Rydberg blockade on a 9-site patch of the honeycomb lattice, at detuning Δ = 3

9 atoms sit on a triangular grid of spacing 1 (dots are empty):
   1   2   .   3
 4   .   5   6
   7   8   .   .
 .   .   9   .
A radius of 2.3 blockades 25 pairs. No such pair may be doubly excited. In units of half the Rabi frequency, H = −Σ σˣᵢ − Δk on the allowed configurations, where k counts excited atoms and Δ = 3. Bound the lowest energy E₀.

Bounds, including those on Hψ/ψ, ⟨k⟩ and the cliques' levels, are rounded outwards (lower ones down, upper ones up). Widths come from the printed bounds.

Keeping the blockade only inside the cliques {1,2,4,5,7,8}, {3}, {6,9} enlarges the space, which can only lower the energy. Each clique is then a superatom whose drive grows as √size, with lowest level −(3 + √(9 + 4×6))/2 > −4.373, −(3 + √(9 + 4×2))/2 > −3.562 and −(3 + √(9 + 4×1))/2 > −3.303, so E₀ ≥ −4.373 − 3.562 − 3.303 = −11.238.

Off-diagonal elements are ≤ 0, so E₀ ≥ min Hψ/ψ for any ψ > 0 (Barta). The N(k) configurations with k excitations leave at most F(k) atoms free to be excited. Take ψ = 1.26ᵏ. Then Hψ/ψ (last column) is lowest for an excited set that leaves the most free:
k | N | such a set | its free atoms | F | −k/1.26 − 3k − 1.26F ≥
0 | 1 | {} | {1…9} | 9 | −11.34
1 | 9 | {3} | {1,4,7,8,9} | 5 | −10.1
2 | 11 | {3,9} | {1,4} | 2 | −10.11
3 | 2 | {1,3,9} | {} | 0 | −11.39
So this ψ gives E₀ ≥ −11.39. From above, ψ = 5.1ᵏ weights the rows by N×26.01ᵏ ≈ 1, 234, 7442, 35,193. The unrounded weights give ⟨k⟩ ≥ 2.8154, so E₀ ≤ −(3 + 2/5.1)⟨k⟩ ≤ −9.55.

Now let ψ be any function of k. Barta gives E₀ ≥ −10.79 if every ratio r(k) = ψ(k+1)/ψ(k) has F(k)r(k) ≤ 10.79 − 3k − k/r(k−1). Rounding each down:
  r(0) = 10.79/9 → 1.198
  r(1) = (10.79 − 3 − 1/1.198)/5 → 1.391
  r(2) = (10.79 − 6 − 2/1.391)/2 → 1.676
and finally 10.79 − 9 − 3/1.676 ≈ 0.000024 ≥ 0. This is a tridiagonal eigenproblem with squared off-diagonals (k+1)F(k) = 9, 10, 6. Rayleigh's upper bound replaces F(k) by its mean (k+1)N(k+1)/N(k), giving 9, 2²×11/9 ≈ 4.89, 3²×2/11 ≈ 1.64.

Or each excited atom brings its own factor:
atoms | neighbours | factor | true occupation ≈
3 | 3: {2,5,6} | 2.6 | 0.91
9 | 9: {5,6,7,8} | 2.6 | 0.91
1, 4 | 1: {2,4,5,7,8} | 1.78 | 0.43
6 | 6: {2,3,5,8,9} | 0.46 | 0.001
7 | 7: {1,2,4,5,8,9} | 0.46 | 0.001
2 | 2: {1,3…8} | 0.25 | 0.001
8 | 8: {1,2,4,5,6,7,9} | 0.25 | 0.001
5 | 5: {1,2,3,4,6,7,8,9} | 0.14 | <0.0001
Of the 23 configurations, none is worse than the first of these three:
  {3,8} excited, none free: −6 − 1/2.6 − 1/0.25 ≥ −10.385
  {2,9} excited, none free: −6 − 1/0.25 − 1/2.6 ≥ −10.385
  {6,7} excited, none free: −6 − 2/0.46 ≥ −10.348
So E₀ ≥ −10.385, against −11.39 with one factor.

Barta's and Rayleigh's bounds, each optimized separately, with parameters counted after symmetry and widths relative to the 1.179095 that driving provably gains below −9:
  ψ(k), from the two tridiagonal eigenvalues (3 parameters): [−10.7899, −9.5983], 101%
  a factor per excited atom (8 parameters): [−10.3305, −10.1785], 13%
  × a function of k (10 parameters): [−10.1887, −10.1790], 0.82%
  × a factor per free atom (15 parameters): [−10.17956, −10.17909], 0.040%
  × pair factors at distance 2 in the blockade graph (17 parameters): [−10.179097, −10.179095], <0.001%
  eigenvector (all 23 configurations): [−10.179096, −10.179095]

Eigenvectors also give E₀ ≥ −9.5142 at Δ = 2.75 and −10.8543 at 3.25. By concavity in Δ, the ground state's ⟨k⟩ lies between 4(10.179095 − 9.5142) = 2.65958 and 4(10.8543 − 10.179095) = 2.70082. So a measurement finds one of the 2 maximum independent sets with probability ≥ ⟨k⟩ − 2 ≥ 0.65958 (numerically 0.72).